An expectation value from energy bounds for a cosh-type well in two-dimensional hyperbolic space

(a) A particle in two-dimensional hyperbolic space of curvature −1 has H = −∇² + V with V = (1/2) cosh²r − 4 sech⁴r (ħ²/2m = 1), where r is the distance from a fixed point. E₀ is its lowest energy. Enclose ⟨sech⁴r⟩₀, the average in the eigenstate of energy E₀.
(b) As in (a), with V = (1/2) cosh²r − 8 sech⁴r.

Bounds are rounded outwards (lower ones down, upper ones up). Gaps and percentages come from the rounded numbers as printed.

(a) The ground state has no node, so work among radial states. Here ∇²ψ = ψ″ + ψ′ coth r, with weight sinh r. Put y = sech²r ∈ (0, 1], so that y′ = −2y tanh r, tanh²r = 1 − y and V = 1/(2y) − 4y².

If H + λO ≥ e, then E₀ + λ⟨O⟩₀ ≥ e. With an upper bound on E₀, each sign of λ bounds ⟨O⟩₀ from one side. Here O = y². Take ψ = (1 − y/3)φ with φ = sech³r, so that ψ′/φ = (5y/3 − 3) tanh r. Averaging over the normalized φ², ⟨yⁿ⁺¹⟩/⟨yⁿ⟩ = (2n + 5)/(2n + 7), so ⟨1/y⟩ = 5/3, ⟨y⟩ = 5/7, ⟨y²⟩ = 5/9, ⟨y³⟩ = 5/11 and ⟨y⁴⟩ = 5/13. Then
  norm = ⟨1 − 2y/3 + y²/9⟩ = 1 − 10/21 + 5/81 = 332/567
  kinetic = ⟨9 − 19y + 115y²/9 − 25y³/9⟩ = 9 − 95/7 + 575/81 − 125/99 = 7888/6237
  potential = ⟨1/(2y) − 1/3 + y/18 − 4y² + 8y³/3 − 4y⁴/9⟩ = 5/6 − 1/3 + 5/126 − 20/9 + 40/33 − 20/117 = −642/1001
and E₀ ≤ (7888/6237 − 642/1001)/(332/567) = 25271/23738 < 1.065. That decimal is used below.

For real W(r), integrating ‖ψ′ + Wψ‖² by parts gives H = A†A + U, with A = d/dr + W and U = V + div W − W², where div W = W′ + W coth r. As A†A ≥ 0, H ≥ inf U, and a number lies under U if the difference can be written with no negative term.

With λ = 2, V becomes 1/(2y) − 2y². For W = (23/10 − 8y/5 + 11y²/10) tanh r,
  div W = 23/10 + 39y/10 − 81y²/10 + 11y³/2 and W² = 529/100 − 253y/20 + 749y²/50 − 557y³/50 + 473y⁴/100 − 121y⁵/100
  U = 1/(2y) − 299/100 + 331y/20 − 627y²/25 + 416y³/25 − 473y⁴/100 + 121y⁵/100
  y(U − 53/30) = 1/2 − 1427y/300 + 331y²/20 − 627y³/25 + 416y⁴/25 − 473y⁵/100 + 121y⁶/100 = (y − 3/4)²[(y − 1/4)²[(121/100)(y − 21/22)² + 4203/800] + 4(y − 219/640)² + 1459/102400] + (1/16)(y − 1/4)² + 19/16384 + 97y/30720 ≥ 0
so H + 2O ≥ 53/30 > 1.766. Hence ⟨O⟩₀ ≥ (53/30 − 1.065)/2 = 421/1200 > 0.350.

With λ = −2, V becomes 1/(2y) − 6y². For W = (29/12 + y²/3) tanh r,
  div W = 29/12 + 29y/12 − y² + 5y³/3 and W² = 841/144 − 841y/144 + 29y²/18 − 29y³/18 + y⁴/9 − y⁵/9
  U = 1/(2y) − 493/144 + 1189y/144 − 155y²/18 + 59y³/18 − y⁴/9 + y⁵/9
  y(U + 1/18) = 1/2 − 485y/144 + 1189y²/144 − 155y³/18 + 59y⁴/18 − y⁵/9 + y⁶/9 = (1/9)y⁴(y − 1/2)² + (13/4)(y² − 155y/117 + 3/8)² + (100/891)(y − 99/160)² + 101y²/30888 ≥ 0
so H − 2O ≥ −1/18 > −0.056. Hence ⟨O⟩₀ ≤ (−1/18 − 1.065)/(−2) = 2017/3600 < 0.561.

So 0.350 ≤ ⟨sech⁴r⟩₀ ≤ 0.561, a gap of 73% of the observable's standard deviation (0.288). Numerically (uncertified) ⟨sech⁴r⟩₀ ≈ 0.4773. On the same scale the lower bound misses it by 44%, and the upper by 29%.

(b) Put y = sech²r ∈ (0, 1], so that y′ = −2y tanh r, tanh²r = 1 − y and V = 1/(2y) − 8y².

The state ψ = (sech r)^a has ⟨yⁿ⁺¹⟩/⟨yⁿ⟩ = (2a + 2n − 1)/(2a + 2n + 1), and kinetic energy 2a²/(2a + 1). So ⟨H⟩ = 2a²/(2a + 1) + (2a − 1)/(2(2a − 3)) − 8(2a − 1)/(2a + 3), which has a minimum near a = 3.05, and a = 3 gives E₀ ≤ 18/7 + 5/6 − 40/9 = −131/126 < −1.039. That decimal is used below.

With λ = 3/2, V becomes 1/(2y) − 13y²/2. For W = (27/10) tanh r,
  div W = 27/10 + 27y/10 and W² = 729/100 − 729y/100
  U = 1/(2y) − 459/100 + 999y/100 − 13y²/2
  y(U + 3/5) = 1/2 − 399y/100 + 999y²/100 − 13y³/2 = (1 − y)[(13/2)(y − 349/1300)² + 8199/260000] ≥ 0
so H + (3/2)O ≥ −3/5 = −0.6. Hence ⟨O⟩₀ ≥ (−3/5 + 1.039)/(3/2) = 439/1500 > 0.292.

With λ = −4, V becomes 1/(2y) − 12y². For W = (3 + 31y/30) tanh r,
  div W = 3 + 59y/30 + 31y²/10 and W² = 9 − 14y/5 − 4619y²/900 − 961y³/900
  U = 1/(2y) − 6 + 143y/30 − 3391y²/900 + 961y³/900
  y(U + 103/30) = 1/2 − 77y/30 + 143y²/30 − 3391y³/900 + 961y⁴/900 = (1 − y)[(y − 3/5)²(411311/306000 − 961y/900) + (22801/306000)(y − 351/755)²] ≥ 0
so H − 4O ≥ −103/30 > −3.434. Hence ⟨O⟩₀ ≤ (−103/30 + 1.039)/(−4) = 7183/12000 < 0.599.

So 0.292 ≤ ⟨sech⁴r⟩₀ ≤ 0.599, a gap of 111% of the observable's standard deviation (0.276). Numerically (uncertified) ⟨sech⁴r⟩₀ ≈ 0.5579. On the same scale the lower bound misses it by 96%, and the upper by 15%.